Local energies for hard-core bosons on a graph of five sites and seven bonds

The bonds ⟨ij⟩ are 1–2, 1–3, 1–4, 2–5, 3–4, 3–5, 4–5. N bosons, at most one to a site, have H = Σ [V nᵢnⱼ − t(bᵢ†bⱼ + bⱼ†bᵢ)]. Enclose the lowest eigenvalue E₀ for
  (a) N = 2; t = 1; V = 1
  (b) N = 2; t = 2 on 3–4, 3 on 1–2, 2–5 and 1 elsewhere; V = −4 on 3–4, 6 on 1–2, 2–5 and 8 elsewhere
  (c) N = 2; t = 1; V = 2

Bounds are rounded outwards (lower ones down, upper ones up). Percentages come from the rounded numbers as printed.

(a) No off-diagonal element is positive, so by Perron–Frobenius some ground state is nonnegative and has every symmetry. Up to the site permutations (1 5) and (3 4), the amplitudes (with their weights) are ψ₁ on 11000 (2), ψ₂ on 10100 (4), ψ₃ on 10001 (1), ψ₄ on 01100 (2), ψ₅ on 00110 (1). The weight w counts the configurations that share an amplitude. H is symmetric for the squared norm Σ wψ², and ⟨H⟩ = Σ wψ(Hψ)/Σ wψ². On the amplitudes, H acts as
  (Hψ)₁ = ψ₁ − ψ₃ − 2ψ₄
  (Hψ)₂ = −ψ₃ − ψ₄ − ψ₅
  (Hψ)₃ = −2ψ₁ − 4ψ₂
  (Hψ)₄ = −2ψ₁ − 2ψ₂ − ψ₄
  (Hψ)₅ = −4ψ₂ + ψ₅
The row sums are −2, −3, −6, −5, −3, so E₀ ≥ −6 (Gershgorin).

For any positive ψ, the lowest level is a weighted average of the entry-by-entry ratios Hψ/ψ, as the overlap of ψ with that nonnegative ground state shows. So the least ratio is a lower bound (Barta), while ⟨H⟩ is an upper bound. ψ = (2, 2, 3, 3, 2) gives Hψ = (−7, −8, −12, −11, −6), with ratios of about −3.5, −4, −4, −3.67, −3. The least gives E₀ ≥ −4, and ⟨H⟩ = (−28 − 64 − 36 − 66 − 12)/(8 + 16 + 9 + 18 + 4) = −206/55 ≤ −3.7454.

ψ = (12, 13, 20, 18, 11) gives Hψ = (−44, −49, −76, −68, −41), with ratios of about −3.67, −3.77, −3.8, −3.78, −3.73. The least gives E₀ ≥ −19/5 = −3.8, and ⟨H⟩ = (−1056 − 2548 − 1520 − 2448 − 451)/(288 + 676 + 400 + 648 + 121) = −8023/2133 ≤ −3.7613.

ψ = (46, 51, 79, 70, 43) gives Hψ = (−173, −192, −296, −264, −161), with ratios of about −3.76, −3.76, −3.75, −3.77, −3.74. The least gives E₀ ≥ −132/35 ≥ −3.7715, and ⟨H⟩ = (−15916 − 39168 − 23384 − 36960 − 6923)/(4232 + 10404 + 6241 + 9800 + 1849) ≤ −3.7616.

Hence −3.7715 ≤ E₀ ≤ −3.7616, a gap of 0.26% of the trial energy's depth below the best unsymmetrized configuration (at 0). Numerically (uncertified) E₀ ≈ −3.76166, so the lower bound has over 99% of the slack.

(b) Now
  (Hψ)₁ = 6ψ₁ − 3ψ₃ − 2ψ₄
  (Hψ)₂ = 6ψ₂ − ψ₃ − 3ψ₄ − ψ₅
  (Hψ)₃ = −6ψ₁ − 4ψ₂
  (Hψ)₄ = −2ψ₁ − 6ψ₂ − 2ψ₄
  (Hψ)₅ = −4ψ₂ − 4ψ₅
The row sums are 1, 1, −10, −10, −8, so E₀ ≥ −10.

ψ = (1, 1, 2, 2, 2) gives Hψ = (−4, −4, −10, −12, −12), with ratios −4, −4, −5, −6, −6. The least gives E₀ ≥ −6, and ⟨H⟩ = (−8 − 16 − 20 − 48 − 24)/(2 + 4 + 4 + 8 + 4) = −58/11 ≤ −5.2727.

ψ = (6, 7, 12, 16, 20) gives Hψ = (−32, −38, −64, −86, −108), with ratios of about −5.33, −5.43, −5.33, −5.375, −5.4. The least gives E₀ ≥ −38/7 ≥ −5.4286, and ⟨H⟩ = (−384 − 1064 − 768 − 2752 − 2160)/(72 + 196 + 144 + 512 + 400) = −1782/331 ≤ −5.3836.

ψ = (22, 26, 44, 59, 75) gives Hψ = (−118, −140, −236, −318, −404), with ratios of about −5.36, −5.38, −5.36, −5.39, −5.39. The least gives E₀ ≥ −318/59 ≥ −5.3899, and ⟨H⟩ = (−5192 − 14560 − 10384 − 37524 − 30300)/(968 + 2704 + 1936 + 6962 + 5625) ≤ −5.3838.

Hence −5.3899 ≤ E₀ ≤ −5.3838, a gap of 0.44% of the trial energy's depth below the best unsymmetrized configuration (at −4). Numerically E₀ ≈ −5.38392, so the lower bound has 98% of the slack.

(c) Now
  (Hψ)₁ = 2ψ₁ − ψ₃ − 2ψ₄
  (Hψ)₂ = ψ₂ − ψ₃ − ψ₄ − ψ₅
  (Hψ)₃ = −2ψ₁ − 4ψ₂
  (Hψ)₄ = −2ψ₁ − 2ψ₂ − ψ₄
  (Hψ)₅ = −4ψ₂ + 2ψ₅
The row sums are −1, −2, −6, −5, −2, so E₀ ≥ −6.

ψ = (3, 3, 5, 5, 3) gives Hψ = (−9, −10, −18, −17, −6), with ratios of about −3, −3.33, −3.6, −3.4, −2. The least gives E₀ ≥ −18/5 = −3.6, and ⟨H⟩ = (−54 − 120 − 90 − 170 − 18)/(18 + 36 + 25 + 50 + 9) = −226/69 ≤ −3.2753.

ψ = (10, 10, 18, 17, 8) gives Hψ = (−32, −33, −60, −57, −24), with ratios of about −3.2, −3.3, −3.33, −3.35, −3. The least gives E₀ ≥ −57/17 ≥ −3.3530, and ⟨H⟩ = (−640 − 1320 − 1080 − 1938 − 192)/(200 + 400 + 324 + 578 + 64) = −2585/783 ≤ −3.3014.

ψ = (49, 49, 89, 85, 37) gives Hψ = (−161, −162, −294, −281, −122), with ratios of about −3.29, −3.31, −3.30, −3.31, −3.30. The least gives E₀ ≥ −162/49 ≥ −3.3062, and ⟨H⟩ = (−15778 − 31752 − 26166 − 47770 − 4514)/(4802 + 9604 + 7921 + 14450 + 1369) ≤ −3.3025.

Hence −3.3062 ≤ E₀ ≤ −3.3025, a gap of 0.11% of the trial energy's depth below the best unsymmetrized configuration (at 0). Numerically E₀ ≈ −3.30258, so the lower bound has 98% of the slack.